Several small T2′ blocks in place of one large one

Example 1: phosphine, in 6-31+G

Phosphine (H₃P, SMILES P). Its nuclei are fixed at these points, in Å:
P 0 0.128 0
H2 −0.577 −0.64 −1
H3 −0.577 −0.64 1
H4 1.155 −0.64 0
We keep 8 electrons in 18 localized RHF/6-31+G orbitals, and freeze 10 core electrons. Filled in Hartree–Fock: 1 = sp(P), 2 = σ(P–H2), 3 = σ(P–H3), 4 = σ(P–H4). Empty: 5 = σ*(P–H2), 6 = σ*(P–H3), 7 = σ*(P–H4). Outer (empty, and beyond the valence shells): 8–15 = s, s′, px, py, pz, px′, py′, pz′ on P; 16 = s on H2; 17 = s on H3; 18 = s on H4.

H is the Hamiltonian in these orbitals, defined by its integrals rounded to doubles, and E₀ is its lowest singlet energy, in this finite basis and not the continuum. Energies are in millihartree, measured from the Hartree–Fock energy, rounded to −342.39370 hartree. Hartree–Fock means the solution that our iterations reach, which need not be the lowest. Bounds are proved, rounding errors included, and other numbers are only computed. The bounds are rounded outwards, and the windows between them come from the printed numbers. A solve can stop short of its optimum, usually by under 0.1 millihartree, so two solves of the same program can differ slightly.

A lower bound L comes from a semidefinite program that writes H − L as a sum of squares, plus terms that vanish at this electron number and spin. The P, Q and G conditions supply the squares O†O in which O is a sum of terms a_p a_q (P), of terms a†_p a†_q (Q), or of terms a†_p a_q and a constant (G). The T2′ condition supplies (C + u)†(C + u) + (C + v)(C + v)†, whose three-body parts cancel. Here C is a sum of cubic terms a†_p a_q a_r, and u and v are sums of single annihilators. We use the doublet part of T2′, in which C has spin ½ and is a sum of terms E_pq a_r, where E_pq = a†_p↑ a_q↑ + a†_p↓ a_q↓. The dual program minimizes the energy over one- and two-electron density matrices that give the vanishing terms a zero mean and no allowed square a negative one. No real state need have these relaxed density matrices. A square's mean is a quadratic form in its coefficients, so each condition says that this form's matrix has no negative eigenvalue. To write it, we normal-order the terms with respect to Hartree–Fock, and count distinct products of spin-orbital operators as orthonormal.

An upper bound comes from a trial state, for which we try two or more choices of orbitals and starting point, suggested by a rough solve with T2′, and keep the most promising. Apart from the bound, we compute the state's second-order perturbation correction, from a random sample of its terms if there are too many to sum.

A selected-CI trial state of about 400,000 determinants in natural orbitals gives E₀ ≤ −85.0, and second-order perturbation theory would lower its energy by less than 0.01. P, Q and G give E₀ ≥ −103.4, so the window between the bounds is 18.4 wide.

The whole T2′ matrix has rows for 18³ = 5832 index triples pqr. It gives E₀ ≥ −85.4, a window of 0.4. Diagonalizing a matrix costs the cube of its size, so it can be cheaper to impose positivity on several smaller blocks of it, which may overlap. Each C then holds the triples of one block, with u and v ranging over all orbitals. We count the cost as the sum of the cubes of the blocks' sizes, relative to 5832³. Some blocks are built from these groups of orbitals. A group's change in occupation is the sum of |occupation − Hartree–Fock occupation| over its orbitals.
group | orbitals | change in occupation in the trial state
sp(P) | 1 | 0.028
P–H bonds | 2–7 | 0.185
outer s(P) | 8, 9 | 0.004
outer p(P) | 10–15 | 0.017
outer(H2) | 16 | 0.003
outer(H3) | 17 | 0.003
outer(H4) | 18 | 0.003

We first compare some ways to form the blocks. For each block we give its number of triples, and its lowest eigenvalue at the relaxed density matrices of P, Q and G. Eigenvalues are in thousandths. A negative eigenvalue is a violation, and any above −0.05 is shown as 0. In a pattern such as o†oe, the letters say whether p, q and r are occupied (o) or empty (e) in Hartree–Fock, with q and r in either order, and ∗ is any orbital.

(a) One block for each group, holding the triples with p in that group.
sp(P): 324, −1.0; P–H bonds: 1944, −11.2; outer s(P): 648, 0; outer p(P): 1944, −0.7; outer(H2): 324, −0.3; outer(H3): 324, −0.3; outer(H4): 324, −0.3.
The cost is 0.076, and E₀ ≥ −92.0, a window of 7.0.

(b) One block for each group, holding the triples with q or r in that group.
sp(P): 630, −3.8; P–H bonds: 3240, −14.6; outer s(P): 1224, −0.4; outer p(P): 3240, −1.5; outer(H2): 630, −0.3; outer(H3): 630, −0.3; outer(H4): 630, −0.3.
The cost is 0.36, and E₀ ≥ −87.3, a window of 2.3.

(c) One block for each group, holding the triples with any index in that group.
sp(P): 919, −8.6; P–H bonds: 4104, −15.6; outer s(P): 1736, −0.5; outer p(P): 4104, −2.7; outer(H2): 919, −1.3; outer(H3): 919, −1.3; outer(H4): 919, −1.3.
The cost is 0.74, and E₀ ≥ −86.1, a window of 1.1.

(d) One block for each group, holding the triples with at least two indices in that group.
sp(P): 52, 0; P–H bonds: 1512, −12.5; outer s(P): 200, 0; outer p(P): 1512, 0; outer(H2): 52, 0; outer(H3): 52, 0; outer(H4): 52, 0.
The cost is 0.035, and E₀ ≥ −92.6, a window of 7.6.

(e) One block for occupied p and one for empty p.
o†∗∗: 1296, −15.4; e†∗∗: 4536, −12.5.
The cost is 0.48, and E₀ ≥ −88.2, a window of 3.2.

Of those with at least four blocks and a cost under 0.2, (a) is the best, so we start from it and merge blocks. Each round tries several pairs, and keeps the merger that gains most. The tables give the merged block's lowest and fifth-lowest eigenvalues, at the relaxed density matrices before the merger. A round's candidates are the mergers that keep the cost under 0.8. If there are more than ten, we find the five lowest eigenvalues for each, and try the seven with the lowest sum and three others at random. We stop once we have 96% of the whole matrix's gain, or when a round has fewer than two candidates.

Round 1, with the blocks B1 = sp(P), B2 = P–H bonds, B3 = outer s(P), B4 = outer p(P), B5 = outer(H2), B6 = outer(H3) and B7 = outer(H4). We try 10 of the 21 candidates.
merger | triples | lowest eigenvalue | fifth
B1+B2 | 2268 | −3.5 | −0.9
B1+B4 | 2268 | −0.8 | −0.1
B2+B3 | 2592 | −0.9 | −0.3
B2+B4 | 3888 | −1.6 | −1.2
B2+B5 | 2268 | −0.4 | −0.3
B2+B6 | 2268 | −0.4 | −0.3
B2+B7 | 2268 | −0.4 | −0.3
B3+B5 | 972 | 0 | 0
B4+B7 | 2268 | −0.1 | 0
B6+B7 | 648 | 0 | 0
Gains (here and below, from the unrounded bounds), largest first: B1+B2 3.9, B2+B4 3.1, B2+B3 1.1, B2+B5 0.46, B2+B6 0.46, B2+B7 0.46, B1+B4 0.15, B3+B5 0.00, B4+B7 0.00, B6+B7 0.00.
With B1+B2 the cost is 0.098, and E₀ ≥ −88.2, a window of 3.2.

Round 2, with the blocks B1 = sp(P) + P–H bonds, B2 = outer s(P), B3 = outer p(P), B4 = outer(H2), B5 = outer(H3) and B6 = outer(H4). We try 10 of the 15 candidates.
merger | triples | lowest eigenvalue | fifth
B1+B2 | 2916 | −0.6 | −0.2
B1+B3 | 4212 | −1.0 | −0.7
B1+B4 | 2592 | −0.3 | −0.1
B1+B5 | 2592 | −0.3 | −0.1
B1+B6 | 2592 | −0.3 | −0.1
B2+B3 | 2592 | −0.1 | 0
B3+B6 | 2268 | 0 | 0
B4+B5 | 648 | 0 | 0
B4+B6 | 648 | 0 | 0
B5+B6 | 648 | 0 | 0
Gains, largest first: B1+B3 1.6, B1+B2 0.69, B1+B5 0.30, B1+B6 0.30, B1+B4 0.29, B2+B3 0.00, B3+B6 0.00, B4+B5 0.00, B4+B6 0.00, B5+B6 0.00.
With B1+B3 the cost is 0.38, and E₀ ≥ −86.6, a window of 1.6.

Round 3, with the blocks B1 = sp(P) + P–H bonds + outer p(P), B2 = outer s(P), B3 = outer(H2), B4 = outer(H3) and B5 = outer(H4).
merger | triples | lowest eigenvalue | fifth
B1+B2 | 4860 | −0.2 | −0.2
B1+B3 | 4536 | −0.2 | −0.1
B1+B4 | 4536 | −0.2 | −0.1
B1+B5 | 4536 | −0.2 | −0.1
B2+B3 | 972 | 0 | 0
B2+B4 | 972 | 0 | 0
B2+B5 | 972 | 0 | 0
B3+B4 | 648 | 0 | 0
B3+B5 | 648 | 0 | 0
B4+B5 | 648 | 0 | 0
Gains, largest first: B1+B2 0.50, B1+B3 0.20, B1+B4 0.20, B1+B5 0.20, B2+B3 0.00, B2+B4 0.00, B2+B5 0.00, B3+B4 0.00, B3+B5 0.00, B4+B5 0.00.
With B1+B2 the cost is 0.58, and E₀ ≥ −86.1, a window of 1.1.

Leaving aside the mergers that we didn't keep, the choices that nothing as cheap beats are, in order of cost, (d), (a), round 1, (b), round 2, round 3 and the whole matrix, whose cost is 1.

Example 2: diphosphene with its P1–P2–H4 angle at 120°, in 6-31G

The definitions and methods carry over from above, with every symbol now referring to this example.

Diphosphene (H₂P₂, SMILES P=P, with its heavy atoms numbered from the left), with its P1–P2–H4 angle set to 120°. Its nuclei are fixed at these points, in Å:
P1 −0.256 0.994 0
P2 0.258 −0.955 0
H3 −1.638 0.751 0
H4 1.612 −1.324 0
We keep 12 electrons in 20 localized RHF/6-31G orbitals, and freeze 20 core electrons. Filled in Hartree–Fock: 1 = sp(P1), 2 = σ(P1–P2), 3 = πz(P1–P2), 4 = σ(P1–H3), 5 = sp(P2), 6 = σ(P2–H4). Empty: 7 = σ*(P1–P2), 8 = πz*(P1–P2), 9 = σ*(P1–H3), 10 = σ*(P2–H4). Outer (empty, and beyond the valence shells): 11–14 = s, px, py, pz on P1; 15–18 = s, px, py, pz on P2; 19 = s on H3; 20 = s on H4.

Energies are in millihartree, measured from the Hartree–Fock energy, rounded to −682.46928 hartree.

A selected-CI trial state of about 1.8 million determinants in localized orbitals gives E₀ ≤ −151.5, and second-order perturbation theory would lower its energy by 0.11. P, Q and G give E₀ ≥ −200.7, so the window between the bounds is 49.2 wide.

The whole T2′ matrix has rows for 20³ = 8000 index triples pqr. It gives E₀ ≥ −153.3, a window of 1.8. We count the cost as the sum of the cubes of the blocks' sizes, relative to 8000³. Some blocks are built from these groups of orbitals.
group | orbitals | change in occupation in the trial state
sp(P1) | 1 | 0.031
σ(P1–P2) | 2, 7 | 0.075
πz(P1–P2) | 3, 8 | 0.260
P–H bonds | 4, 6, 9, 10 | 0.135
sp(P2) | 5 | 0.031
outer(heavy atoms) | 11–18 | 0.047
outer(H) | 19, 20 | 0.005

(a) One block for each group, holding the triples with q or r in that group.
sp(P1): 780, −6.7; σ(P1–P2): 1520, −16.6; πz(P1–P2): 1520, −24.8; P–H bonds: 2880, −19.8; sp(P2): 780, −5.8; outer(heavy atoms): 5120, −6.8; outer(H): 1520, −0.6.
The cost is 0.33, and E₀ ≥ −173.8, a window of 22.3.

(b) One block for each group, holding the triples with p and at least one of q and r in that group.
sp(P1): 39, 0; σ(P1–P2): 152, −1.2; πz(P1–P2): 152, −3.3; P–H bonds: 576, −7.0; sp(P2): 39, 0; outer(heavy atoms): 2048, −1.2; outer(H): 152, 0.
The cost is 0.017, and E₀ ≥ −199.1, a window of 47.6.

(c) One block for each group, holding the triples with both q and r in that group.
sp(P1): 20, 0; σ(P1–P2): 80, 0; πz(P1–P2): 80, −2.6; P–H bonds: 320, −5.3; sp(P2): 20, 0; outer(heavy atoms): 1280, 0; outer(H): 80, 0.
The cost is 0.0042, and E₀ ≥ −199.7, a window of 48.2.

(d) One block for each group, holding the triples with one of q and r in that group and the other occupied.
sp(P1): 220, −1.1; σ(P1–P2): 460, −11.7; πz(P1–P2): 460, −16.3; P–H bonds: 880, −14.5; sp(P2): 220, −1.6; outer(heavy atoms): 1920, −1.9; outer(H): 480, −0.1.
The cost is 0.016, and E₀ ≥ −189.6, a window of 38.1.

(e) One block for each pattern of occupied and empty orbitals.
o†oo: 216, −5.0; o†oe: 1008, −11.6; o†ee: 1176, −19.6; e†oo: 504, −17.1; e†oe: 2352, −11.2; e†ee: 2744, −4.2.
The cost is 0.071, and E₀ ≥ −179.2, a window of 27.7.

(f) One block for each number of occupied orbitals among q and r.
∗†oo: 720, −18.5; ∗†oe: 3360, −12.8; ∗†ee: 3920, −20.7.
The cost is 0.19, and E₀ ≥ −169.5, a window of 18.0.

Of those with at least four blocks and a cost under 0.2, (e) is the best, so we start from it and merge blocks.

Round 1, with the blocks B1 = o†oo, B2 = o†oe, B3 = o†ee, B4 = e†oo, B5 = e†oe and B6 = e†ee. We try 10 of the 15 candidates.
merger | triples | lowest eigenvalue | fifth
B1+B2 | 1224 | −7.4 | −4.4
B1+B3 | 1392 | −10.3 | −5.0
B1+B5 | 2568 | −7.5 | −3.9
B1+B6 | 2960 | −3.9 | −0.8
B2+B3 | 2184 | −10.9 | −7.4
B2+B4 | 1512 | −8.2 | −3.0
B2+B5 | 3360 | −7.1 | −5.3
B3+B5 | 3528 | −7.8 | −4.0
B4+B5 | 2856 | −10.1 | −3.8
B5+B6 | 5096 | −6.0 | −3.8
Gains (here and below, from the unrounded bounds), largest first: B4+B5 6.6, B3+B5 6.5, B2+B3 5.3, B2+B5 5.2, B2+B4 4.7, B1+B3 3.5, B5+B6 2.7, B1+B5 2.3, B1+B2 1.4, B1+B6 0.45.
With B4+B5 the cost is 0.091, and E₀ ≥ −172.5, a window of 21.0.

Round 2, with the blocks B1 = o†oo, B2 = o†oe, B3 = o†ee, B4 = e†oo + e†oe and B5 = e†ee.
merger | triples | lowest eigenvalue | fifth
B1+B2 | 1224 | −7.5 | −4.7
B1+B3 | 1392 | −10.5 | −4.2
B1+B4 | 3072 | −8.3 | −5.5
B1+B5 | 2960 | −1.7 | −0.7
B2+B3 | 2184 | −10.0 | −6.9
B2+B4 | 3864 | −9.5 | −6.2
B2+B5 | 3752 | −4.2 | −2.5
B3+B4 | 4032 | −7.6 | −4.3
B3+B5 | 3920 | −1.8 | −0.6
B4+B5 | 5600 | −8.9 | −3.1
Gains, largest first: B1+B4 8.0, B2+B4 7.5, B3+B4 6.2, B2+B3 5.6, B4+B5 4.0, B1+B3 3.0, B1+B2 1.5, B2+B5 1.4, B3+B5 0.84, B1+B5 0.13.
With B1+B4 the cost is 0.10, and E₀ ≥ −164.5, a window of 13.0.

Round 3, with the blocks B1 = o†oo + e†oo + e†oe, B2 = o†oe, B3 = o†ee and B4 = e†ee.
merger | triples | lowest eigenvalue | fifth
B1+B2 | 4080 | −9.9 | −4.2
B1+B3 | 4248 | −12.3 | −5.0
B1+B4 | 5816 | −7.0 | −2.9
B2+B3 | 2184 | −4.3 | −1.3
B2+B4 | 3752 | −2.6 | −1.2
B3+B4 | 3920 | −1.2 | −0.4
Gains, largest first: B1+B2 5.5, B1+B3 5.4, B1+B4 3.4, B2+B3 1.6, B2+B4 0.54, B3+B4 0.48.
With B1+B2 the cost is 0.18, and E₀ ≥ −159.0, a window of 7.5.

Round 4, with the blocks B1 = o†oo + o†oe + e†oo + e†oe, B2 = o†ee and B3 = e†ee.
merger | triples | lowest eigenvalue | fifth
B1+B2 | 5256 | −3.7 | −1.4
B1+B3 | 6824 | −3.5 | −1.7
B2+B3 | 3920 | −0.5 | 0
Gains, largest first: B1+B2 3.9, B1+B3 1.8, B2+B3 0.36.
With B1+B2 the cost is 0.32, and E₀ ≥ −155.1, a window of 3.6.

Leaving aside the mergers that we didn't keep, the choices that nothing as cheap beats are, in order of cost, (c), (d), (e), round 1, round 2, round 3, round 4 and the whole matrix, whose cost is 1.

Example 3: [H₂P···H···H]⁺ with H1 1.50 Å from P and 1.17 Å from H5 (singlet), in 6-31G*

The definitions and methods carry over from above, with every symbol now referring to this example.

The reacting complex [H₂P···H···H]⁺, with H1 1.50 Å from P and 1.17 Å from H5, in a straight line. Its nuclei are fixed at these points, in Å:
H1 1.29 −0.033 0
P −0.208 −0.112 0
H3 −0.313 0.843 1
H4 −0.313 0.843 −1
H5 2.458 0.028 0
We keep 8 electrons in 21 localized RHF/6-31G* orbitals, and freeze 10 core electrons. Filled in Hartree–Fock: 1 = σ(P–H1–H5), 2 = sp(P), 3 = σ(P–H3), 4 = σ(P–H4). Empty: 5 = σ*(H1–P), 6 = σ*(H1–H5), 7 = σ*(P–H3), 8 = σ*(P–H4). Outer (empty, and beyond the valence shells): 9 = s on H1; 10–18 = s, px, py, pz, dxy, dyz, dz², dxz, dx²−y² on P; 19 = s on H3; 20 = s on H4; 21 = s on H5.

Energies are in millihartree, measured from the Hartree–Fock energy, rounded to −342.58487 hartree.

A selected-CI trial state of about 1 million determinants in natural orbitals gives E₀ ≤ −152.8, and second-order perturbation theory would lower its energy by 0.03. P, Q and G give E₀ ≥ −188.5, so the window between the bounds is 35.7 wide.

The whole T2′ matrix has rows for 21³ = 9261 index triples pqr. It gives E₀ ≥ −154.2, a window of 1.4. We count the cost as the sum of the cubes of the blocks' sizes, relative to 9261³. Some blocks are built from these groups of orbitals.
group | orbitals | change in occupation in the trial state
σ(P–H1–H5) | 1 | 0.101
sp(P) | 2 | 0.119
P–H bonds | 3, 4, 7, 8 | 0.140
σ(H1–P) | 5 | 0.072
σ(H1–H5) | 6 | 0.109
outer(H) | 9, 19–21 | 0.007
outer(heavy atoms) | 10–18 | 0.051

(a) One block for each group, holding the triples with p in that group.
σ(P–H1–H5): 441, −5.4; sp(P): 441, −1.3; P–H bonds: 1764, −10.6; σ(H1–P): 441, 0; σ(H1–H5): 441, 0; outer(H): 1764, −0.1; outer(heavy atoms): 3969, −1.8.
The cost is 0.093, and E₀ ≥ −182.3, a window of 29.5.

(b) One block for each group, holding the triples with at least two indices in that group.
σ(P–H1–H5): 61, 0; sp(P): 61, 0; P–H bonds: 880, −7.8; σ(H1–P): 61, 0; σ(H1–H5): 61, 0; outer(H): 880, 0; outer(heavy atoms): 3645, −1.4.
The cost is 0.063, and E₀ ≥ −185.4, a window of 32.6.

(c) One block for each group, holding the triples with p and at least one of q and r in that group.
σ(P–H1–H5): 41, 0; sp(P): 41, 0; P–H bonds: 608, −4.7; σ(H1–P): 41, 0; σ(H1–H5): 41, 0; outer(H): 608, 0; outer(heavy atoms): 2673, −1.3.
The cost is 0.025, and E₀ ≥ −187.6, a window of 34.8.

(d) One block for each group, holding the triples with one of q and r in that group and the other occupied.
σ(P–H1–H5): 147, −0.4; sp(P): 147, −0.2; P–H bonds: 588, −8.0; σ(H1–P): 168, 0; σ(H1–H5): 168, 0; outer(H): 672, 0; outer(heavy atoms): 1512, −1.1.
The cost is 0.0050, and E₀ ≥ −184.0, a window of 31.2.

(e) One block for each number of occupied orbitals among q and r.
∗†oo: 336, −9.4; ∗†oe: 2856, −8.0; ∗†ee: 6069, −16.3.
The cost is 0.31, and E₀ ≥ −170.0, a window of 17.2.

Of those with at least four blocks and a cost under 0.2, (a) is the best, so we start from it and merge blocks.

Round 1, with the blocks B1 = σ(P–H1–H5), B2 = sp(P), B3 = P–H bonds, B4 = σ(H1–P), B5 = σ(H1–H5), B6 = outer(H) and B7 = outer(heavy atoms). We try 10 of the 21 candidates.
merger | triples | lowest eigenvalue | fifth
B1+B2 | 882 | −6.6 | 0
B1+B3 | 2205 | −7.8 | −1.2
B1+B5 | 882 | −3.6 | −0.3
B1+B7 | 4410 | −4.1 | −0.6
B2+B3 | 2205 | −8.0 | −3.0
B2+B7 | 4410 | −2.8 | −1.0
B3+B4 | 2205 | −4.7 | −1.0
B3+B5 | 2205 | −4.7 | −0.9
B3+B7 | 5733 | −4.5 | −2.9
B6+B7 | 5733 | −0.5 | −0.2
Gains (here and below, from the unrounded bounds), largest first: B3+B7 10.4, B2+B3 3.5, B1+B3 2.8, B3+B4 2.3, B2+B7 2.2, B1+B7 2.1, B3+B5 1.7, B1+B2 0.91, B6+B7 0.71, B1+B5 0.63.
With B3+B7 the cost is 0.24, and E₀ ≥ −171.9, a window of 19.1.

Round 2, with the blocks B1 = σ(P–H1–H5), B2 = sp(P), B3 = P–H bonds + outer(heavy atoms), B4 = σ(H1–P), B5 = σ(H1–H5) and B6 = outer(H). We try 10 of the 15 candidates.
merger | triples | lowest eigenvalue | fifth
B1+B2 | 882 | −5.7 | 0
B1+B3 | 6174 | −5.5 | −1.3
B1+B4 | 882 | −2.5 | 0
B1+B5 | 882 | −2.6 | 0
B1+B6 | 2205 | −0.6 | 0
B2+B3 | 6174 | −4.7 | −1.6
B2+B4 | 882 | −1.4 | 0
B2+B5 | 882 | −1.4 | 0
B3+B4 | 6174 | −2.3 | −1.1
B3+B5 | 6174 | −2.3 | −1.0
Gains, largest first: B3+B4 5.2, B2+B3 4.9, B1+B3 4.4, B3+B5 3.0, B1+B2 0.53, B1+B4 0.19, B1+B5 0.08, B1+B6 0.03, B2+B4 0.00, B2+B5 0.00.
With B3+B4 the cost is 0.30, and E₀ ≥ −166.8, a window of 14.0.

Round 3, with the blocks B1 = σ(P–H1–H5), B2 = sp(P), B3 = P–H bonds + σ(H1–P) + outer(heavy atoms), B4 = σ(H1–H5) and B5 = outer(H).
merger | triples | lowest eigenvalue | fifth
B1+B2 | 882 | −4.9 | 0
B1+B3 | 6615 | −5.5 | −1.5
B1+B4 | 882 | −2.4 | 0
B1+B5 | 2205 | −0.6 | 0
B2+B3 | 6615 | −4.8 | −1.5
B2+B4 | 882 | −0.7 | 0
B2+B5 | 2205 | 0 | 0
B3+B4 | 6615 | −3.2 | −1.1
B3+B5 | 7938 | −0.7 | −0.4
B4+B5 | 2205 | −0.1 | 0
Gains, largest first: B2+B3 5.0, B1+B3 4.5, B3+B4 4.5, B3+B5 2.1, B1+B2 0.40, B1+B4 0.06, B1+B5 0.02, B2+B4 0.00, B2+B5 0.00, B4+B5 0.00.
With B2+B3 the cost is 0.37, and E₀ ≥ −161.8, a window of 9.0.

Round 4, with the blocks B1 = σ(P–H1–H5), B2 = sp(P) + P–H bonds + σ(H1–P) + outer(heavy atoms), B3 = σ(H1–H5) and B4 = outer(H).
merger | triples | lowest eigenvalue | fifth
B1+B2 | 7056 | −6.8 | −0.9
B1+B3 | 882 | −0.3 | 0
B1+B4 | 2205 | 0 | 0
B2+B3 | 7056 | −3.1 | −0.7
B2+B4 | 8379 | −0.7 | −0.4
B3+B4 | 2205 | −0.1 | 0
Gains, largest first: B1+B2 4.1, B2+B3 3.4, B2+B4 2.6, B1+B3 0.00, B1+B4 0.00, B3+B4 0.00.
With B1+B2 the cost is 0.45, and E₀ ≥ −157.7, a window of 4.9.

Round 5, with the blocks B1 = σ(P–H1–H5) + sp(P) + P–H bonds + σ(H1–P) + outer(heavy atoms), B2 = σ(H1–H5) and B3 = outer(H).
merger | triples | lowest eigenvalue | fifth
B1+B2 | 7497 | −1.2 | −0.4
B2+B3 | 2205 | 0 | 0
Gains, largest first: B1+B2 1.9, B2+B3 0.00.
With B1+B2 the cost is 0.54, and E₀ ≥ −155.8, a window of 3.0.

Leaving aside the mergers that we didn't keep, the choices that nothing as cheap beats are, in order of cost, (d), (a), round 1, round 2, round 3, round 4, round 5 and the whole matrix, whose cost is 1.